Width of the first band of the optical superlattice −15 cos 6x − 15 cos 10x

An atom on the infinite line has H = −d²/dx² + V with V = −15 cos 6x − 15 cos 10x, of period π, in recoil units. Bound the width of band 1, counting the lowest as 1.

Bounds are rounded outwards (lower ones down, upper ones up). Percentages, and bounds on the width for this V, come from the printed numbers.

V is even, so by Floquet theory gap n lies between the levels aₙ and bₙ that grow out of cos nx and sin nx. Band 1 runs from a₀ to min(a₁, b₁), and bounding all three as below shows that these are a₀ and a₁. Adding the amplitudes gives V ≥ v = −30.

a₀ is the lowest level among 1, cos 2x, cos 4x, …, where
V × 1 = −15 cos 6x − 15 cos 10x
V cos 2x = −7.5 cos 4x − 15 cos 8x − 7.5 cos 12x
V cos 4x = −7.5 cos 2x − 7.5 cos 6x − 7.5 cos 10x − 7.5 cos 14x
V cos 6x = −7.5 − 7.5 cos 4x − 7.5 cos 12x − 7.5 cos 16x
V cos 8x = −15 cos 2x − 7.5 cos 14x − 7.5 cos 18x
Twice the mean of f(H − E)g, for f and g up to cos 8x, is the matrix

  [−2E, 0, 0, −15, 0]
  [0, 4 − E, −7.5, 0, −15]
  [0, −7.5, 16 − E, −7.5, 0]
  [−15, 0, −7.5, 36 − E, 0]
  [0, −15, 0, 0, 64 − E]

At E = −3.6 its pivots in Gaussian elimination (exact in sign) are 7.20, 7.60, 12.2, 3.74 and −2.12. As one is negative, min–max gives a₀ < −3.6. On the omitted waves H − E ≥ q² + v − E, where q ≥ 10 is the wave number. So the Schur complement is at least the matrix minus Σ uuᵀ/(q² + v − E), with u each wave's column of couplings. For the lower bound take E = −5.5:

omitted | u | denominator
cos 10x | (−15, 0, −7.5, 0, 0) | 100 − 30 + 5.5 = 75.5
cos 12x | (0, −7.5, 0, −7.5, 0) | 144 − 30 + 5.5 = 119.5
cos 14x | (0, 0, −7.5, 0, −7.5) | 196 − 30 + 5.5 = 171.5
cos 16x | (0, 0, 0, −7.5, 0) | 256 − 30 + 5.5 = 231.5
cos 18x | (0, 0, 0, 0, −7.5) | 324 − 30 + 5.5 = 299.5

The entries that change are
(1, 1): 11 − 225/75.5 ≈ 8.0199
(1, 3): 0 − 112.5/75.5 ≈ −1.4901
(2, 2): 9.5 − 56.25/119.5 ≈ 9.0293
(2, 4): 0 − 56.25/119.5 ≈ −0.4707
(3, 3): 21.5 − 56.25/75.5 − 56.25/171.5 ≈ 20.4270
(3, 5): 0 − 56.25/171.5 ≈ −0.3280
(4, 4): 41.5 − 56.25/119.5 − 56.25/231.5 ≈ 40.7863
(5, 5): 69.5 − 56.25/171.5 − 56.25/299.5 ≈ 68.9842

The pivots become 8.02, 9.03, 13.9, 4.52 and 7.48. As none is negative, a₀ ≥ −5.5.

a₁ is the lowest level among cos x, cos 3x, cos 5x, …, where
V cos x = −7.5 cos 5x − 7.5 cos 7x − 7.5 cos 9x − 7.5 cos 11x
V cos 3x = −7.5 cos 3x − 7.5 cos 7x − 7.5 cos 9x − 7.5 cos 13x
V cos 5x = −7.5 cos x − 7.5 cos 5x − 7.5 cos 11x − 7.5 cos 15x
V cos 7x = −7.5 cos x − 7.5 cos 3x − 7.5 cos 13x − 7.5 cos 17x
V cos 9x = −7.5 cos x − 7.5 cos 3x − 7.5 cos 15x − 7.5 cos 19x
Up to cos 9x the matrix is

  [1 − E, 0, −7.5, −7.5, −7.5]
  [0, 1.5 − E, 0, −7.5, −7.5]
  [−7.5, 0, 17.5 − E, 0, 0]
  [−7.5, −7.5, 0, 49 − E, 0]
  [−7.5, −7.5, 0, 0, 81 − E]

At E = −4 its pivots are 5.00, 5.50, 10.3, 19.2 and −8.49. As one is negative, a₁ < −4. For the lower bound take E = −5.1:

omitted | u | denominator
cos 11x | (−7.5, 0, −7.5, 0, 0) | 121 − 30 + 5.1 = 96.1
cos 13x | (0, −7.5, 0, −7.5, 0) | 169 − 30 + 5.1 = 144.1
cos 15x | (0, 0, −7.5, 0, −7.5) | 225 − 30 + 5.1 = 200.1
cos 17x | (0, 0, 0, −7.5, 0) | 289 − 30 + 5.1 = 264.1
cos 19x | (0, 0, 0, 0, −7.5) | 361 − 30 + 5.1 = 336.1

The entries that change are
(1, 1): 6.1 − 56.25/96.1 ≈ 5.5147
(1, 3): −7.5 − 56.25/96.1 ≈ −8.0853
(2, 2): 6.6 − 56.25/144.1 ≈ 6.2096
(2, 4): −7.5 − 56.25/144.1 ≈ −7.8904
(3, 3): 22.6 − 56.25/96.1 − 56.25/200.1 ≈ 21.7336
(3, 5): 0 − 56.25/200.1 ≈ −0.2811
(4, 4): 54.1 − 56.25/144.1 − 56.25/264.1 ≈ 53.4967
(5, 5): 86.1 − 56.25/200.1 − 56.25/336.1 ≈ 85.6515

The pivots become 5.51, 6.21, 9.88, 21.0 and 3.97. As none is negative, a₁ ≥ −5.1.

So −1.5 ≤ a₁ − a₀ ≤ 1.5, which gives no useful lower bound on the width. With other numbers of waves in each sector:

waves | a₀ | a₁ | uncertainty/width | time
1 | [−27, 1] | [−22, 2] | 4.6×10⁴% | 2 ms
2 | [−18, 1] | [−12, 2] | 3.0×10⁴% | 3 ms
3 | [−11, 1] | [−7.3, −1.8] | 1.6×10⁴% | 2 ms
4 | [−6.2, −3.2] | [−5.6, −3.1] | 4918% | 2 ms
5 | [−5.5, −3.6] | [−5.06, −4.09] | 2566% | 2 ms
6 | [−5.02, −4.71] | [−4.87, −4.70] | 429% | 2 ms
7 | [−4.967, −4.878] | [−4.852, −4.785] | 139% | 2 ms
8 | [−4.960, −4.920] | [−4.846, −4.828] | 52% | 2 ms
9 | [−4.9559, −4.9501] | [−4.8438, −4.8398] | 8.8% | 2 ms
10 | [−4.9556, −4.9531] | [−4.8436, −4.8424] | 3.3% | 2 ms
11 | [−4.95536, −4.95504] | [−4.84351, −4.84338] | 0.40% | 3 ms
12 | [−4.955341, −4.955292] | [−4.843502, −4.843470] | 0.072% | 2 ms
13 | [−4.955339, −4.955323] | [−4.8435004, −4.8434948] | 0.019% | 2 ms
14 | [−4.9553383, −4.9553368] | [−4.84350014, −4.84349931] | 0.0021% | 2 ms
15 | [−4.95533826, −4.95533784] | [−4.84350012, −4.84349994] | 0.00054% | 3 ms

The width therefore lies in [0.11183772, 0.11183832], about 11% of the free value 1 − 0. Against a₁ ≈ −4.844, the upper bound from five waves, −4.090, is 0.754 too high and the lower one, −5.053, is 0.209 too low. Using the smallest denominator throughout would leave it 0.336 too low. Aronszajn's projection of V − v on the same waves leaves it 0.128 too low.

A band's Wannier function is centred on x = 0 if its two edges have the same parity, and on π/2 otherwise (Kohn, Zak). Certified with up to 24 waves, and rounded outwards:

band | bottom | top | centre
1 | a₀ ≥ −4.96 | a₁ ≤ −4.84 | 0
2 | b₁ ≥ −2.85 | a₂ ≤ −2.42 | π/2
3 | b₂ ≥ −0.48 | a₃ ≤ −0.06 | π/2

Changing one amplitude:

amplitude of cos 10x | width of band 1
15 | [0.276, 0.277]
0 | [0.711, 0.712]
−7.5 | [0.325, 0.326]
−15 | [0.111, 0.112]
−30 | [0.0138, 0.0139]
−45 | [0.00212, 0.00213]